Stability against breakup of charges (+3, −3, −3, +4) of masses (5, 1.5, 1.5, 1) in a plane

Four point charges move in a continuous plane, with H = Σ pᵢ²/2mᵢ + Σᵢ<ⱼ qᵢqⱼ/rᵢⱼ and ħ = 1. Particles 1 to 4 have charges +3, −3, −3, +4 and masses 5, 1.5, 1.5, 1. E is the bottom of the spectrum, at zero total momentum, with identical particles symmetric in space. Labels such as 12 name groups of particles. Is there a bound state, and by how much?

All bounds are rounded outwards (lower ones down, upper ones up), with T and the required −V rounded up. Percentages come from the printed numbers and, except the first trial function's, are rounded down.

By the HVZ theorem the continuum starts at the lowest breakup into two fragments. A trial energy proves binding only against lower bounds on those. A fragment with no attraction counts as 0, and a pair with attraction −g/r and ν = 1/mᵢ + 1/mⱼ has −2g²/ν. Triples are bounded below by a verified local energy (Barta) or by their pairs. Upper bounds come from Gaussians or from their own breakups. Rounded outwards:
12, 13: g = 9, ν = 13/15, energy [−186.93, −186.92]
24, 34: g = 12, ν = 5/3, energy −172.8
123: [−209.97, −208.19], at least 11% below its pair 12
124, 134: [−194.73, −192.68], at least 3.0% below its pair 12
234: [−226.87, −225.41], at least 30% below its pair 24

The breakups, up to symmetry, are:
fragments | their charges | energy
12 + 34 | 0, +1 | [−359.73, −359.72]
234 + 1 | −2, +3 | [−226.87, −225.41]
123 + 4 | −3, +4 | [−209.97, −208.19]
124 + 3 | +4, −3 | [−194.73, −192.68]
14 + 23 | +7, −6 | 0
The lowest is 12 + 34.

A first trial function is exp(−Σ aᵢⱼrᵢⱼ²), with a₁₂ = a₁₃ = 77, a₂₄ = a₃₄ = 33 and the rest zero. Its kinetic energy is Σaν ≈ (2 × 77 × 13/15 + 2 × 33 × 5/3) ≈ 243. Each ⟨1/r⟩ is √(2π/Ω), where Ω is the pair's resistance in a network of conductances aᵢⱼ: Ω₁₂ = Ω₁₃ = 0.01104, Ω₁₄ = 0.02165, Ω₂₃ = 0.01818, Ω₂₄ = Ω₃₄ = 0.01970. The potential energy is −18 × 23.86 + 12 × 17.04 + 9 × 18.59 − 24 × 17.86 ≈ −486. The total, about −243, is 32% short of −359.73.

Sums of such Gaussians, symmetrized and with every aᵢⱼ locally optimized as a random search adds terms, under a growing cap on their widths, give in ball arithmetic the upper bounds U. Margins are relative, and rounded down.
Gaussians | U | margin below −359.73 | seconds
1 | −289 | −19.7% | 0.03
3 | −355 | −1.32% | 0.09
8 | −383 | 6.46% | 0.3
20 | −391.79 | 8.91% | 1.1
60 | −393.65 | 9.42% | 3.0
200 | −393.80 | 9.47% | 12

U first passes −359.73 with eight Gaussians. The system is bound, by at least 34.0. A separate splitting of H into triples gives E ≥ −464.7, so the binding energy is at most 105.

In the last trial state (⟨1/r⟩ is rounded so as to raise the energy, and ⟨r⟩ is uncertified):
pairs | qᵢqⱼ | ⟨1/r⟩ | ⟨r⟩ | ⟨r⟩ of the pair alone
12, 13 | −9 | 30.401 | 0.0721 | 0.0481
14 | +12 | 14.349 | 0.106 | –
23 | +9 | 15.521 | 0.102 | –
24, 34 | −12 | 23.010 | 0.0878 | 0.0694
Its potential energy is thus V ≤ −787.58, and its kinetic energy is found to be T ≤ 236.53/m₁ + 172.04/m₂ + 172.04/m₃ + 117.12/m₄. For other masses the same state, best dilated, gives E ≤ −V²/(4T). That proves binding if it's below each breakup whose fragments don't have opposite charges, since a 1/r tail binds any that do. For example:
change | T | E ≤ | those breakups ≥ | verdict
m₁ × 0.8 | 405.64 | −382.2 | −349.6 (12 + 34) | bound
m₁ × 1.25 | 384.36 | −403.4 | −368.8 (12 + 34) | bound
m₂ × 0.8 | 422.49 | −367.0 | −344.1 (13 + 24) | bound
m₂ × 1.25 | 370.88 | −418.1 | −393.8 (12 + 34) | bound
m₄ × 0.8 | 423.10 | −366.5 | −337.2 (12 + 34) | bound
m₄ × 1.25 | 370.39 | −418.6 | −383.3 (12 + 34) | bound
m₂ and m₃ × 0.8 | 451.16 | −343.7 | −313.9 (12 + 34) | bound
m₂ and m₃ × 1.25 | 347.94 | −445.6 | −408.8 (12 + 34) | bound
At the original masses it's enough that −V ≥ 752.78 > √(4 × 393.82 × 359.73). The repulsions add up to at most 311.9 and can only raise thresholds, so they could all be 11% stronger.